Order of two Bloch levels at X in a tetragonal lattice with space group P4cc

A particle in the infinite continuum has H = −∇² + V, with

V = 0.8 C₁ + C₂ + 0.6 C₃ + 0.6 C₄
C₁ = cos x + cos y
C₂ = cos x cos y
C₃ = sin 2z
C₄ = sin 2x sin y cos z − sin x sin 2y cos z

The coordinates are the phases bᵢ·r of the cell's reciprocal basis, so ∇² = ∂x² + ∂y² + 0.75∂z², with energies in units of ħ²b₁²/2m. Reciprocal vectors G = (h, j, l) have integer entries, and |G|² = h² + j² + 0.75l².

At Bloch vector k = (1/2, 0, 0), sector A is odd under (x, y, z) → (−x, y, z + π) and (−x, −y, z). Sector B is even under (−x, y, z + π) and (−x, −y, z). Bound their lowest levels, E_A and E_B, and Δ = E_B − E_A.

Bounds are rounded outwards (lower ones down, upper ones up). Percentages, and bounds on Δ for this V, come from the printed numbers.

Term by term V ≥ −(0.8×2 + 1×1 + 0.6×1 + 0.6×2) = −4.4, and subdividing the cell proves V ≥ v = −1.88.

Sector A has symmetrized waves of kinetic energy 0.25, 1.25, 2, …, of which 15 are needed.

function | kinetic energy t | mean square
f₁ = sin(x/2) | 0.25 | 1/2
f₂ = sin(x/2) cos y | 1.25 | 1/4
f₃ = cos(x/2) sin y cos z | 2 | 1/8
f₄ = sin(3x/2) | 2.25 | 1/2
f₅ = sin(3x/2) cos y | 3.25 | 1/4
f₆ = sin(x/2) sin 2z | 3.25 | 1/4
f₇ = cos(3x/2) sin y cos z | 4 | 1/8
f₈ = cos(x/2) sin 2y cos z | 5 | 1/8
f₉ = sin(3x/2) sin 2z | 5.25 | 1/4
f₁₀ = sin(5x/2) | 6.25 | 1/2
f₁₁ = cos(3x/2) sin 2y cos z | 7 | 1/8
f₁₂ = sin(5x/2) cos y | 7.25 | 1/4
f₁₃ = cos(5x/2) sin y cos z | 8 | 1/8
f₁₄ = cos(5x/2) sin 2y cos z | 11 | 1/8
f₁₅ = cos(7x/2) sin y cos z | 14 | 1/8

C₁f₁ = −(1/2) f₁ + f₂ + (1/2) f₄
C₂f₁ = −(1/2) f₂ + (1/2) f₅
C₃f₁ = f₆
C₄f₁ = (1/2) f₇ − (1/2) f₈ + (1/2) f₁₁ − (1/2) f₁₃
Vf₁ = −0.4 f₁ + 0.3 f₂ + 0.4 f₄ + 0.5 f₅ + 0.6 f₆ + 0.3 f₇ − 0.3 f₈ + 0.3 f₁₁ − 0.3 f₁₃
C₁f₄ = (1/2) f₁ + f₅ + (1/2) f₁₀
C₂f₄ = (1/2) f₂ + (1/2) f₁₂
C₃f₄ = f₉
C₄f₄ = (1/2) f₃ − (1/2) f₈ + (1/2) f₁₄ − (1/2) f₁₅
Vf₄ = 0.4 f₁ + 0.5 f₂ + 0.3 f₃ + 0.8 f₅ − 0.3 f₈ + 0.6 f₉ + 0.4 f₁₀ + 0.5 f₁₂ + 0.3 f₁₄ − 0.3 f₁₅

So f₁ has energy θ = 0.25 − 0.4 = −0.15, and squared couplings (after normalization) w₂ = 0.3²/2 = 0.045, w₄ = 0.4² = 0.16, w₅ = 0.5²/2 = 0.125, w₆ = 0.6²/2 = 0.18, w₇ = 0.3²/4 = 0.0225, w₈ = 0.3²/4 = 0.0225, w₁₁ = 0.3²/4 = 0.0225 and w₁₃ = 0.3²/4 = 0.0225. Orthogonal to f₁ and f₄, H ≥ t + v ≥ 1.25 − 1.88 = −0.63. So E = −0.751 is a lower bound if the Schur complement of H − E on f₁ and f₄ is nonnegative. Each other function lowers that by at most the product of its couplings over t + v − E, which leaves 1/2 × [[a, b], [b, c]], with
a = 0.601 − 0.045/0.121 − 0.305/2.121 − 0.0225/2.871 − 0.0225/3.871 − 0.0225/5.871 − 0.0225/6.871 ≥ 0.0645
c = 3.001 − 0.125/0.121 − 0.0225/0.871 − 0.32/2.121 − 0.0225/3.871 − 0.18/4.121 − 0.16/5.121 − 0.125/6.121 − 0.0225/9.871 − 0.0225/12.871 ≥ 1.686
|b| = |0.4 − 0.075/0.121 − 0.2/2.121 − 0.0225/3.871| ≤ 0.32
As a > 0 and ac ≥ b², E_A ≥ −0.751. From above, f₁ + u f₄ has energy (−0.15 + 0.8 u + 2.25 u²)/(1 + u²), and u = −0.16 gives E_A ≤ −0.214.

Sector B starts at t = 0.25, 1.25, 2, …, of which 16 are needed.

function | t | mean square
g₁ = cos(x/2) | 0.25 | 1/2
g₂ = cos(x/2) cos y | 1.25 | 1/4
g₃ = sin(x/2) sin y cos z | 2 | 1/8
g₄ = cos(3x/2) | 2.25 | 1/2
g₅ = cos(3x/2) cos y | 3.25 | 1/4
g₆ = cos(x/2) sin 2z | 3.25 | 1/4
g₇ = sin(3x/2) sin y cos z | 4 | 1/8
g₈ = cos(x/2) cos 2y | 4.25 | 1/4
g₉ = cos(x/2) cos y sin 2z | 4.25 | 1/8
g₁₀ = sin(x/2) sin 2y cos z | 5 | 1/8
g₁₁ = cos(3x/2) cos 2y | 6.25 | 1/4
g₁₂ = sin(3x/2) sin 2y cos z | 7 | 1/8
g₁₃ = sin(5x/2) sin y cos z | 8 | 1/8
g₁₄ = sin(x/2) sin 3y cos z | 10 | 1/8
g₁₅ = sin(5x/2) sin 2y cos z | 11 | 1/8
g₁₆ = sin(3x/2) sin 3y cos z | 12 | 1/8

C₁g₁ = (1/2) g₁ + g₂ + (1/2) g₄
C₂g₁ = (1/2) g₂ + (1/2) g₅
C₃g₁ = g₆
C₄g₁ = (1/2) g₇ − (1/2) g₁₀ − (1/2) g₁₂ + (1/2) g₁₃
Vg₁ = 0.4 g₁ + 1.3 g₂ + 0.4 g₄ + 0.5 g₅ + 0.6 g₆ + 0.3 g₇ − 0.3 g₁₀ − 0.3 g₁₂ + 0.3 g₁₃
C₁g₂ = (1/2) g₁ + (1/2) g₂ + (1/2) g₅ + (1/2) g₈
C₂g₂ = (1/4) g₁ + (1/4) g₄ + (1/4) g₈ + (1/4) g₁₁
C₃g₂ = g₉
C₄g₂ = −(1/4) g₃ − (1/4) g₇ + (1/4) g₁₂ − (1/4) g₁₄ + (1/4) g₁₅ − (1/4) g₁₆
Vg₂ = 0.65 g₁ + 0.4 g₂ − 0.15 g₃ + 0.25 g₄ + 0.4 g₅ − 0.15 g₇ + 0.65 g₈ + 0.6 g₉ + 0.25 g₁₁ + 0.15 g₁₂ − 0.15 g₁₄ + 0.15 g₁₅ − 0.15 g₁₆

Here θ = 0.25 + 0.4 = 0.65, and w₂ = 1.3²/2 = 0.845, w₄ = 0.4² = 0.16, w₅ = 0.5²/2 = 0.125, w₆ = 0.6²/2 = 0.18, w₇ = 0.3²/4 = 0.0225, w₁₀ = 0.3²/4 = 0.0225, w₁₂ = 0.3²/4 = 0.0225 and w₁₃ = 0.3²/4 = 0.0225. Keeping g₁ and g₂, with E = −0.16 below 2 − 1.88:
a = 0.81 − 0.16/0.53 − 0.305/1.53 − 0.0225/2.28 − 0.0225/3.28 − 0.0225/5.28 − 0.0225/6.28 ≥ 0.284
c = 0.905 − 0.005625/0.28 − 0.0625/0.53 − 0.08/1.53 − 0.005625/2.28 − 0.30125/2.53 − 0.03125/4.53 − 0.005625/5.28 − 0.005625/8.28 − 0.005625/9.28 − 0.005625/10.28 ≥ 0.583
|b| = |0.65 − 0.1/0.53 − 0.1/1.53 + 0.01125/2.28 + 0.01125/5.28| ≤ 0.404
As a > 0 and ac ≥ b², E_B ≥ −0.16. From above, g₁ + u g₂ has energy (0.65 + 1.3 u + 0.825 u²)/(1 + 0.5 u²), and u = −0.84 gives E_B ≤ 0.11.

So far 0.054 ≤ Δ ≤ 0.861, which already puts A lower. Now let P project on a sector's n functions of least kinetic energy, listed above or not. Ritz's upper bound ignores the rest. Schur's lower bound keeps the couplings to them, but lowers V to −1.88 among them. Aronszajn's lowers W = V + 1.88 ≥ 0 to WP(PWP)⁻¹PW, and also bounds the second level, which Temple's inequality needs.

sector | n | Ritz (upper) | Schur | Aronszajn | Temple | (upper − best lower)/splitting | time
A | 1 | −0.15 | −0.78 | −0.71 | no bound | 181% | 4 ms
A | 4 | −0.19 | −0.52 | −0.45 | −1.07 | 84% | 4 ms
A | 10 | −0.310 | −0.334 | −0.332 | −0.422 | 7.1% | 5 ms
A | 23 | −0.3217 | −0.3275 | −0.3273 | −0.3617 | 1.8% | 6 ms
A | 54 | −0.32611 | −0.32630 | −0.32630 | −0.32855 | 0.062% | 15 ms
A | 126 | −0.3262743 | −0.3262762 | −0.3262761 | −0.3263159 | 0.00058% | 45 ms
B | 1 | 0.65 | −1.17 | −0.85 | no bound | 486% | 4 ms
B | 4 | 0.11 | −0.16 | −0.12 | −1.74 | 75% | 4 ms
B | 10 | 0.043 | −0.071 | −0.048 | −0.235 | 29% | 5 ms
B | 23 | −0.0132 | −0.0188 | −0.0185 | −0.0474 | 1.7% | 6 ms
B | 54 | −0.01739 | −0.01763 | −0.01763 | −0.01991 | 0.078% | 14 ms
B | 126 | −0.0175964 | −0.0176000 | −0.0175999 | −0.0176627 | 0.0011% | 43 ms

Hence 0.3086744 ≤ Δ ≤ 0.3086797, and A is lower. Among all the levels at this k (uncertified), E_A is band 1 and E_B is band 2.

First-order perturbation theory gives Δ = 0.8. Second order gives −0.15 − 0.045/1 − 0.16/2 − 0.305/3 − 0.0225/3.75 − 0.0225/4.75 − 0.0225/6.75 − 0.0225/7.75 ≈ −0.394 for A, which is provably too low, by about 22% of |Δ|. For B it gives 0.65 − 0.845/1 − 0.16/2 − 0.305/3 − 0.0225/3.75 − 0.0225/4.75 − 0.0225/6.75 − 0.0225/7.75 ≈ −0.394, which is provably too low, by about 122% of |Δ|.

With λV in place of V, the two unrounded second-order sums predict Δ ≈ 0.8 λ − 0.8 λ².

λ | predicted | certified Δ
−1 | −1.60 | [−1.25, −1.24]
0.25 | 0.150 | [0.153, 0.154]
0.5 | 0.200 | [0.237, 0.238]
1 | 0 | [0.308, 0.309]
2 | −1.60 | [0.323, 0.324]
4 | −9.60 | [0.231, 0.232]